Hydrogen in a hard sphere with a field gradient and an electric field

In atomic units and without spin, H = ½p² − 1/r − 0.06(2z² − x² − y²) + 0.2z in the continuum ball r < 4, with ψ = 0 at its wall. Enclose E, the lowest level with L_z = 1. Levels are counted within that sector.

Bounds are rounded outwards (lower ones and floors down, upper ones up). Gaps come from the printed numbers.

Split off U = −0.06(2z² − x² − y²) + 0.2z, which is at least −1.92 − 0.8 = −2.72 in the ball. The rest separates, and local energies bound its first levels:
level | orbital | at least | with U = −2.72
1 | 2p | 0.1435 | −2.5765
2 | 3d | 0.6213 | −2.0987
3 | 4f | 1.1430 | −1.5770
4 | 3p | 1.2615 | −1.4585
5 | 5g | 1.7299 | −0.9901
6 | 4d | 2.0684 | −0.6516
7 | 6h | 2.3869 | −0.3331
8 | 5f | 2.9223 | 0.2023
9 | 4p | 3.0339 | 0.3139
10 | 7i | 3.1156 | 0.3956
11 | 6g | 3.8435 | 1.1235

Try f = r(4 − r)Y(1, 1), where Y(ℓ, m) are normalized spherical harmonics with Condon–Shortley signs.
  (2z² − x² − y²)Y(1, 1) = r²[−(2/5)Y(1, 1) + (6√14/35)Y(3, 1)], and ⟨r²⟩ = 20/3.
  zY(1, 1) = r[(√5/5)Y(2, 1)], and ⟨r⟩ = 5/2.
With ⟨½p²⟩ = 21/32 and ⟨1/r⟩ = 7/16, E ≤ 0.65625 − 0.4375 + 0.16 ≤ 0.3788, and the variance is 0.3603. Temple's bound E ≥ ⟨H⟩ − variance/(ρ − ⟨H⟩) needs a floor ρ under level 2 but above ⟨H⟩, and −2.0987 is too low.

To raise it, replace U by sU − 2.72(1 − s), so that every level rises with s. A floor ρ for one level then stays valid at larger s. There, each negative root of (H − ρ)v = μ(H − ρ)²v in a basis gives a floor ρ + 1/μ for one of the levels below (Lehmann). With 105 polynomials, and each s chosen beforehand from their Ritz values:
s | floor used | new floors, from level 1 | seconds, given the matrices
0.25 | 1.1235 for level 11 | −1.8762, −1.4549, −0.9565, −0.7374, −0.3720, 0.0056, 0.2819, 0.8329, 1.0076, 1.0385 | 0.02
0.3 | 1.0076 for level 9 | −1.7394, −1.3278, −0.8342, −0.5929, −0.2498, 0.1373, 0.4041, 0.9578 | 0.005
0.5 | 0.9578 for level 8 | −1.2080, −0.8222, −0.3457, −0.0189, 0.2374, 0.6638, 0.8913 | 0.006
0.55 | 0.8913 for level 7 | −1.0801, −0.6959, −0.2234, 0.1230, 0.3591, 0.7950 | 0.006
0.7 | 0.7950 for level 6 | −0.7113, −0.3147, 0.1443, 0.5425, 0.7266 | 0.005
0.75 | 0.7266 for level 5 | −0.5936, −0.1865, 0.2672, 0.6795 | 0.004
0.9 | 0.6795 for level 4 | −0.2570, 0.2011, 0.6374 | 0.006
1 | 0.6374 for level 3 | −0.0455, 0.4615 | 0.006
With ρ = 0.4615 as the floor for level 2, the single function f gives about 0.37875 − 0.3603/0.08275, so E ≥ −4.0. Three orthogonal functions, each normalized, do better:
function | row of H | row of H² | coefficient
r(4 − r)Y(1, 1) | 0.38, 0.23, −0.28 | 0.504, 0.195, −0.473 | 5
r²(4 − r)Y(2, 1) | 0.23, 0.61, 0.27 | 0.195, 1.165, 0.331 | −2
r³(4 − r)Y(3, 1) | −0.28, 0.27, 1.15 | −0.473, 0.331, 3.254 | 1
That mixture has ⟨H⟩ ≈ 4.61/30 ≈ 0.15, ⟨H²⟩ ≈ 10.56/30 ≈ 0.352 and variance 0.330, so −1.0 ≤ E ≤ 0.2.

Lehmann's lower bound is Temple's for the best mixture. Here it and Ritz's upper bound use polynomials in r, x, y and z that vanish at the wall, and Δ ≈ 0.507 is the distance to level 2.
degree | functions | Lehmann from 0.4615 | Ritz | gap/Δ | seconds, given the matrices
2 | 1 | −4.0 | 0.4 | 8.7 | 0.003
3 | 3 | −0.28 | 0.18 | 0.91 | 0.004
4 | 6 | −0.11 | 0.06 | 0.34 | 0.005
5 | 10 | −0.051 | −0.009 | 0.083 | 0.004
6 | 15 | −0.048 | −0.035 | 0.026 | 0.004
8 | 28 | −0.04554 | −0.04505 | 9.7e-4 | 0.004
10 | 45 | −0.045495 | −0.045471 | 4.7e-5 | 0.005
12 | 66 | −0.0454820 | −0.0454795 | 4.9e-6 | 0.007
15 | 105 | −0.0454796185 | −0.0454796162 | 4.5e-9 | 0.01
The first floor, −2.0987, is below E itself.

The best function has ⟨2z² − x² − y²⟩ ≈ 4.93 (f has −2.67) and ⟨z⟩ ≈ −1.78 (f has 0), and its largest weights are 0.4350 on Y(1, 1), 0.3295 on Y(2, 1), 0.1706 on Y(3, 1), 0.0508 on Y(4, 1) and 0.0118 on Y(5, 1) (uncertified).

Scaling the applied fields:
factor | steps in s | level 2's floor before | after | lower | upper
0.1 | 1 | 0.3493 | 0.6087 | 0.154444 | 0.154445
0.3 | 3 | −0.1947 | 0.5762 | 0.164695 | 0.164696
0.7 | 6 | −1.2827 | 0.5013 | 0.104785 | 0.104786
1 | 8 | −2.0987 | 0.4615 | −0.045480 | −0.045479
At factor 1.3 no bound was found.